Lowest energy at 10 flux quanta per cell in a rectangular lattice with plane group p2gg

A spinless charge in the infinite plane has H = (−i∇ − A)² + V, with

V = 1.5 C₁ − C₂
C₁ = sin x sin 2y
C₂ = sin 2x sin y

The coordinates are the phases bᵢ·r of the cell's reciprocal basis, so ∇² = ∂x² + 0.75∂y², with energies in units of ħ²b₁²/2m. Reciprocal vectors G = (h, j) have integer entries, and |G|² = h² + 0.75j². Lengths are in units of 1/b₁. The field B = curl A is uniform, and B times the cell's area is 2π × 10. Bound the bottom E₀ of the spectrum.

Bounds are rounded outwards (lower ones down, upper ones up) unless marked ≈, and the factors exp(−X/2) and √(1 − exp(−X)) below are rounded up. Percentages come from the printed numbers.

The cell's area is 4π²/√0.75, so B ≈ 1.3783222, and without V the Landau levels are (2n + 1)B. Term by term V ≥ −(1.5×1 + 1×1) = −2.5, and subdividing the cell proves V ≥ v = −1.95. Hence E₀ ≥ B + v ≥ −0.572. By the diamagnetic inequality, E₀ is also at least its value with no field, which plane waves put above −0.195. To mix the two, let K = (−i∇ − A)² ≥ B and write H = 0.7K + (0.3K + V). The bracket is at least the bottom of −0.3∇² + V, which plane waves put above −0.603. So E₀ ≥ 0.7B − 0.603 ≥ 0.361, better than either.

Let P project on the lowest Landau level. It turns a wave exp(iG·r) into exp(−X/2) times a unitary, with X = |G|²/2B. These are the waves of V and V²:

wave | G² | sum of coefficients' sizes ≤ | X | exp(−X/2) ≤
C₁ | 4 | 1 | 1.451 | 0.485
C₂ | 4.75 | 1 | 1.723 | 0.423
C₃ = cos x cos y | 1.75 | 1 | 0.6348 | 0.729
C₄ = cos 2y | 3 | 1 | 1.088 | 0.581
C₅ = cos 2x | 4 | 1 | 1.45 | 0.485
C₆ = cos x cos 3y | 7.75 | 1 | 2.81 | 0.246
C₇ = cos 3x cos y | 9.75 | 1 | 3.54 | 0.171
C₈ = cos 4y | 12 | 1 | 4.35 | 0.114
C₉ = cos 3x cos 3y | 15.75 | 1 | 5.71 | 0.058
C₁₀ = cos 4x | 16 | 1 | 5.804 | 0.055
C₁₁ = cos 2x cos 4y | 16 | 1 | 5.804 | 0.055
C₁₂ = cos 4x cos 2y | 19 | 1 | 6.89 | 0.032

So ‖PVP‖ ≤ 1.5×0.485 + 1×0.423 = 1.1505. Each wave leaks out of the level with amplitude √(1 − exp(−X)), so the squared coupling to higher levels is at most (1.5×0.876 + 1×0.907)² ≤ 4.94. It's also at most ‖PV²P‖, and
V² = 0.8125 − 0.75 C₃ − 0.25 C₄ − 0.5625 C₅ + 0.75 C₆ + 0.75 C₇ − 0.5625 C₈ − 0.75 C₉ − 0.25 C₁₀ + 0.5625 C₁₁ + 0.25 C₁₂
makes that at most 0.8125 + 0.75×0.729 + 0.25×0.581 + 0.5625×0.485 + 0.75×0.246 + 0.75×0.171 + 0.5625×0.114 + 0.75×0.058 + 0.25×0.055 + 0.5625×0.055 + 0.25×0.032 ≤ 2.26. The two blocks of H are at least B − 1.1505 ≥ 0.2278 and 3B + v ≥ 2.1849. The 2×2 matrix with that diagonal and squared coupling 2.26 gives E₀ ≥ −0.588, which is no improvement. From above, the level's Gaussian state damps each wave by exp(−X). Centred at (1/3, 2/3)π, where C₁ ≈ −0.75 and C₂ ≈ 0.75, it gives E₀ ≤ 0.981.

The unitaries for (1, 0) and (0, 1) commute up to exp(±2πi × 1/10), so they reduce to 10×10 clock and shift matrices, times phases exp(iθ₁) and exp(iθ₂). Now let P keep N levels. At each θ, Ritz's method gives an upper bound. Any E < (2N + 1)B + v is a lower one if no eigenvalue falls below it on subtracting [PV²P − (PVP)²]/[(2N + 1)B + v − E] (Schur). The best state's energy is stationary in θ, so a grid of half-spacing δ misses it by at most ½Σ|V(G)|(|h| + |j|)²δ² ≈ 11.3δ², an allowance that the lower bounds include.

N | (2N + 1)B + v | E₀ ≥ | E₀ ≤ | width/(B − E₀) | allowance for θ | time
1 | 2.18 | 0.421 | 0.825 | 59% | 0.0034 | 0.1 s
2 | 4.94 | 0.647 | 0.749 | 15% | 0.00038 | 0.6 s
4 | 10.45 | 0.6924 | 0.6975 | 0.74% | 4.2×10⁻⁵ | 2.3 s
8 | 21.48 | 0.69368 | 0.69385 | 0.025% | 4.2×10⁻⁵ | 6.8 s
14 | 38.02 | 0.693701 | 0.693744 | 0.0063% | 4.2×10⁻⁵ | 28 s

So 0.693701 ≤ E₀ ≤ 0.693744, and the lattice lowers the energy by between 0.684578 and 0.684622. The lowest level's upper bound alone finds 81% of the proved 0.684578. At other fields:

flux quanta | B | E₀ | B − E₀
0 | 0 | [−0.195, −0.194] | [0.194, 0.195]
5 | 0.6892 | [0.225, 0.227] | [0.462, 0.465]
10 | 1.3783222 | [0.693701, 0.693744] | [0.684578, 0.684622]
20 | 2.7566 | [1.748, 1.749] | [1.007, 1.009]